Counting the vibrational levels of ⁷⁹Br⁻–¹³²Xe

Let ρ = r/(3.9 Å) > 0 be the scaled separation in ⁷⁹Br⁻–¹³²Xe, and u = 1/ρ. Without rotation, in cm⁻¹,

H = −B d²/dρ² + V, B = 0.02244, V = −1150u⁴ + 1343u⁶ − 8470u⁸ + 13169u¹⁰ − 7163u¹² + 1410u¹⁴.

B belongs to the reduced mass 49.38 daltons. V was fitted to counterpoise-corrected CCSD(T) energies in a diffuse triple-zeta basis from 3.4 to 9.2 Å (rms error 0.1% of the depth), so its coefficients are not the true long-range constants. The rounded numbers define H, whose continuum starts at 0.

Bound the number N of negative eigenvalues, and the scattering length of this model. All claims are about this model, not about experiment.

Bounds on the scattering length, and figures marked "at least" or "at most", are rounded outwards (lower ones down, upper ones up).

The substitution ψ(ρ) = ρφ(u) turns ⟨H⟩/B into ∫(φ′² + qφ²)du, where bound states have φ(0) = 0, and

q = V/(Bu⁴) ≈ −51250 + 59850u² − 377500u⁴ + 586900u⁶ − 319200u⁸ + 62830u¹⁰.

The long tail is now a finite well, since q ≥ 0 beyond u ≈ 1.14139. Bargmann's bound is the integral of u|q| over that well, about 33382.34 − 25394.32 + 139099.15 − 211313.3 + 119792.79 − 25600.32 = 29966.34, so N ≤ 29966.

The curve Au⁶ − Cu⁴ is solvable at zero energy, by u·exp(−√(A/B)u²/2) times Laguerre polynomials, and gains a level each time C/√(AB) passes 3, 7, 11, …. It lies under V for A = 1400 and C = 2347, as 1197 − 57u² − 8470u⁴ + 13169u⁶ − 7163u⁸ + 1410u¹⁰ ≥ 0. Then C/√(AB) = 418.73, so N ≤ 104.

By Sturm's oscillation theorem, N is the number of nodes of the solution of φ″ = qφ that decays into the repulsive wall; it need not vanish at u = 0. Enclose q between staircases and integrate from a point beyond which q ≥ 0. The higher staircase, started with φ = 0, raises H and can only lose nodes. The lower one, started with φ′ = 0, can only gain them. On 8 steps of 0.15, with the phase 0.15√(−q) of each step in units of π:

u | q at most | phase | nodes so far | q at least | phase | nodes so far
1.2 to 1.05 | 21200 | – | 0 | −26900 | 7.83 | 8
1.05 to 0.9 | −26800 | 7.82 | 8 | −54100 | 11.11 | 19
0.9 to 0.75 | −54000 | 11.10 | 19 | −61100 | 11.80 | 31
0.75 to 0.6 | −56200 | 11.32 | 30 | −61000 | 11.79 | 43
0.6 to 0.45 | −50200 | 10.70 | 41 | −56300 | 11.33 | 54
0.45 to 0.3 | −48400 | 10.50 | 51 | −50300 | 10.71 | 65
0.3 to 0.15 | −48500 | 10.52 | 62 | −50100 | 10.69 | 75
0.15 to 0 | −50000 | 10.68 | 72 | −51300 | 10.81 | 86

These staircases give 72 ≤ N ≤ 86. Once the two counts agree, no level crosses zero between the staircases, and the scattering length −3.9φ′(0)/φ(0) Å lies between theirs. Starting from u = 1.3:

steps | N | scattering length (Å) | time
16 | 75 to 82 | no bound | 60 ms
64 | 78 to 80 | no bound | 200 ms
256 | 79 | [−617, 2720] | 20 ms
1024 | 79 | [119, 503] | 80 ms
4096 | 79 | [254, 344] | 300 ms
16384 | 79 | [287, 310] | 1.3 s
65536 | 79 | [295.8, 301.4] | 5.0 s

So ⁷⁹Br⁻–¹³²Xe has exactly 79 vibrational levels in this model. Bargmann's integral is 379 times that, and the solvable curve has 25 too many. The semiclassical count, the integer part of ∫√(−q)du/π + 1/4 = 79.396, is right. Gribakin and Flambaum's estimate of the length is −882.881 tan 78.8961929π = 298.59 Å, which is not excluded. Some other isotopes, with 65536 steps:

pair | B | semiclassical | N | scattering length (Å)
⁷⁹Br⁻–¹²⁹Xe | 0.02264 | 79.05 | 79 | [5946, 6183]
⁷⁹Br⁻–¹³¹Xe | 0.02251 | 79.27 | 79 | [758.0, 766.7]
⁸¹Br⁻–¹²⁹Xe | 0.0223 | 79.64 | 79 | [−434.4, −428.2]
⁸¹Br⁻–¹³¹Xe | 0.02216 | 79.89 | 79 | [−2610, −2562]

Gaps and ratios use the printed bounds unless stated. Intermediate decimals and uncertified values are each rounded from full precision.